Ising model on the strained honeycomb lattice: how to share the energy among clusters

The infinite strained honeycomb lattice has sites (0,0), (0,2), repeated with periods (1,3) and (−1,3), with metric R² = 4x² + y². Each site has a spin σ = ±1, and H = Σ J σᵢσⱼ − Σ h σᵢ, counting each pair once, with couplings labelled by symmetry class.

class | R² | example | pairs per site
1 | 4 | (0,0) to (0,2) | 1/2
2 | 5 | (1,−1) to (0,0) | 1
3 | 13 | (0,0) to (1,3) | 2

Bound the ground-state energy per site, E₀, for (J₁, J₂, J₃, h) = (6, 5, 1, 12), (−6, −1, 2, 4) and (8, 1, 3, 11).

With spatial averages M = ⟨σ⟩ and C = ⟨σᵢσⱼ⟩, the energy per site is E = (1/2)J₁C₁ + J₂C₂ + 2J₃C₃ − hM. If a cluster's energy ε averages to E over its symmetry images, then E₀ ≥ min ε. Equal shares divide each coefficient by the number of such terms in the cluster. Optimized shares, from a linear program, move weight between terms that are congruent under the lattice's symmetries. Consistent marginals also allow differences of congruent products that are not in H, which average to zero too. Every bound is checked exactly on all states. The clusters need not be nested, and a site's letter also stands for its value.

sites | cluster | terms in M, C₁, C₂, C₃ | states up to symmetry
4 | a (1,−1), b (0,0), c (0,2), d (1,3) | 4, 1, 2, 2 | 10
6 | a (1,−1), b (0,0), c (2,0), d (0,2), e (2,2), f (1,3) | 6, 2, 4, 4 | 24
8 | a (1,−3), b (1,−1), c (0,0), d (2,0), e (0,2), f (2,2), g (1,3), k (1,5) | 8, 4, 4, 8 | 88
10 | a (−1,−1), b (1,−1), c (−2,0), d (0,0), e (2,0), f (−2,2), g (0,2), k (2,2), l (−1,3), m (1,3) | 10, 3, 8, 8 | 288
12 | a (0,−4), b (2,−4), c (1,−3), d (1,−1), e (0,0), f (2,0), g (0,2), k (2,2), l (1,3), m (1,5), o (0,6), p (2,6) | 12, 4, 8, 12 | 1120

The 4-site cluster can be checked by hand. The table below lists its states up to symmetry, with their sums of the terms in M, C₁, C₂, C₃, and their energies.
For (6, 5, 1, 12), equal shares for (M, C₁, C₂, C₃) are (−3, 3, 5/2, 1), which gives ε₁ ≥ −9. Adding (5/6)(a + d) − (5/6)(b + c), which averages to 0, gives ε₁′ ≥ −22/3.
For (−6, −1, 2, 4), equal shares are (−1, −3, −1/2, 2), which gives ε₂ ≥ −6.
For (8, 1, 3, 11), equal shares are (−11/4, 4, 1/2, 3), which gives ε₃ ≥ −19/2. Adding (1/4)(a + d) − (1/4)(b + c), which averages to 0, gives ε₃′ ≥ −9.

abcd | sums of its terms | 2ε₁ | 3ε₁′ | 2ε₂ | 4ε₃ | ε₃′
++++ | 4, 1, 2, 2 | −4 | −6 | −8 | 0 | 0
+++− | 2, 1, 0, 0 | −6 | −14 | −10 | −6 | −2
++−+ | 2, −1, 0, 0 | −18 | −22 | 2 | −38 | −9
++−− | 0, −1, 2, −2 | 0 | 0 | −4 | −36 | −9
+−+− | 0, −1, −2, 2 | −12 | −18 | 16 | 4 | 1
+−−+ | 0, 1, −2, −2 | −8 | −2 | −12 | −12 | −2
+−−− | −2, 1, 0, 0 | 18 | 32 | −2 | 38 | 10
−++− | 0, 1, −2, −2 | −8 | −22 | −12 | −12 | −4
−+−− | −2, −1, 0, 0 | 6 | 4 | 10 | 6 | 1
−−−− | −4, 1, 2, 2 | 44 | 66 | 8 | 88 | 22

For (6, 5, 1, 12), take σ = −1 only where y ≡ 0, 5 mod 9 (6-site cell). Its moments (M, C₁, C₂, C₃) are (1/3, −1/3, −1/3, −1/3), so E₀ ≤ −22/3. The table gives a lowest state of each cluster under equal shares, and its lower bounds. Gaps, in brackets, are relative to the ordering energy (a uniformly random configuration’s energy minus this one’s), 22/3. Consistent marginals gain nothing over optimized shares on these clusters.

sites | lowest state | equal | optimized
4 | ++−+ | −9 (23%) | −22/3
6 | −++++− | −8 (9.1%) | −22/3
8 | +−++++−+ | −11 (50%) | −22/3
10 | +++++−−−++ | −39/5 (6.4%) | −22/3
12 | ++−+++−−+−++ | −53/6 (20%) | −22/3

So E₀ = −22/3. On 4 sites equal shares pick ++−+, which, averaged over the cluster's symmetries, gives ⟨b⟩ = 0 but ⟨a⟩ = 1, although these are congruent.

For (−6, −1, 2, 4), take σ = −1 only where x ≡ 0 mod 2 (4-site cell). Its moments are (0, 1, −1, −1), so E₀ ≤ −6. Gaps, in brackets, are relative to the ordering energy, 6. Consistent marginals gain nothing over optimized shares on these clusters. An entry “same” repeats the bound to its left.

sites | lowest state | equal | optimized
4 | +−−+ | −6 | same
6 | −++++− | −22/3 (22%) | −6
8 | ++−−−−++ | −6 | same
10 | −−++++++−− | −34/5 (13%) | −6
12 | ++−−++++−−++ | −22/3 (22%) | −6

So E₀ = −6. On 6 sites equal shares pick −++++−, which gives ⟨b⟩ = 1 but ⟨a⟩ = −1.

For (8, 1, 3, 11), take σ = −1 only where y ≡ 0, 5 mod 6 (4-site cell). Its moments are (0, −1, 1, −1), so E₀ ≤ −9. Gaps, in brackets, are relative to the ordering energy, 9. Consistent marginals gain nothing over optimized shares on these clusters.

sites | lowest state | equal | optimized
4 | ++−+ | −19/2 (5.6%) | −9
6 | +++−−− | −9 | same
8 | +−−−+++− | −9 | same
10 | +++++−−−−− | −9 | same
12 | +++−−−+++−++ | −67/6 (24%) | −9

So E₀ = −9.

The linear programs for the two largest clusters took 0.1 s on 10 sites and 0.5 s on 12 sites.